Mean-field theory and entanglement in the XY model on a star with three arms

Each site has a spin ½ with Pauli matrices X, Y, Z, and a string is a product of these. Is the lowest energy of a product of single-site states also a lower bound on the lowest eigenvalue E₀?
  H = X₁X₂ + 3X₁X₃ + X₁X₄ + 3Y₁Y₂ + 2Y₁Y₃ + 3Y₁Y₄

Bounds are rounded outwards (lower ones down, upper ones up). Percentages come from the rounded numbers as printed.

Such a product, with Bloch vectors (xᵢ, yᵢ, zᵢ), has the energy E = x₁x₂ + 3x₁x₃ + x₁x₄ + 3y₁y₂ + 2y₁y₃ + 3y₁y₄. Each vector has length at most 1, so with one Lagrange multiplier for each site,
  L = 8(x₁² + y₁²) + 3(x₂² + y₂²) + 2(x₃² + y₃²) + 3(x₄² + y₄²) ≤ 16,
and completing the squares gives
  2E + L = 3(y₁ + y₂)² + 2(y₁ + y₃)² + 3(y₁ + y₄)² + (1/2)(3x₁ + 2x₃)² + (1/3)(x₁ + 3x₂)² + (1/3)(x₁ + 3x₄)² + (17/6)x₁².
So every product of single-site states, and every mixture of them, has E ≥ −8.

Now allow entanglement, and start from the uniform mixture with Y₁Y₂ = Y₁Y₃ = Y₁Y₄ = −1. With c = cos θ and s = sin θ, U = exp(iθG/2) has U†PU = cP + i·sPG if P anticommutes with G. Apply U in turn for
  G = Z₁X₃Y₄, c₁ = 15/17, s₁ = 8/17
  G = Z₁X₂Y₃, c₂ = 40/41, s₂ = 9/41
  G = Z₁Y₃X₄, c₃ = 40/41, s₃ = 9/41
Only products of the fixed strings have nonzero means in the starting state, so ⟨X₁X₂⟩ = −s₂c₃ = −360/1681, ⟨X₁X₃⟩ = −s₁ = −8/17, ⟨X₁X₄⟩ = −c₂s₃ = −360/1681, ⟨Y₁Y₂⟩ = −c₁c₃ = −600/697, ⟨Y₁Y₃⟩ = −c₂c₃ = −1600/1681, ⟨Y₁Y₄⟩ = −c₁c₂ = −600/697. This gives ⟨H⟩ = −360/1681 + 3·(−8/17) − 360/1681 + 3·(−600/697) + 2·(−1600/1681) + 3·(−600/697) ≤ −8.9087. That is 11% deeper than the bound on products. So mean-field theory gives no lower bound, and every ground state is entangled.

On any set of mutually anticommuting strings P, Σ⟨P⟩² ≤ 1, because the operator Σ⟨P⟩P has the mean Σ⟨P⟩² and squares to that same number. These inequalities can be added with weights. The weighted sets
  6 × {X₁X₃, Y₁Y₂}
  1 × {X₁X₂, Y₁Y₃}
  3 × {X₁X₄, Y₁Y₃}
  2 × {X₁X₂, Y₁Y₄}
  4 × {X₁X₃, Y₁Y₄}
add up to 3⟨X₁X₂⟩² + 10⟨X₁X₃⟩² + 3⟨X₁X₄⟩² + 6⟨Y₁Y₂⟩² + 4⟨Y₁Y₃⟩² + 6⟨Y₁Y₄⟩² ≤ 16. By Cauchy–Schwarz, with each squared coupling divided by its coefficient in that sum,
  ⟨H⟩² ≤ 16·(1/3 + 9/10 + 1/3 + 9/6 + 4/4 + 9/6) = 1336/15,
so all states have ⟨H⟩ ≥ −9.4376.

Hence −9.4376 ≤ E₀ ≤ −8.9087, a gap of 5.9% of the trial energy's depth below the spectrum's mean (at 0). Numerically (uncertified) E₀ ≈ −9.0705, so the lower bound has 69% of the slack.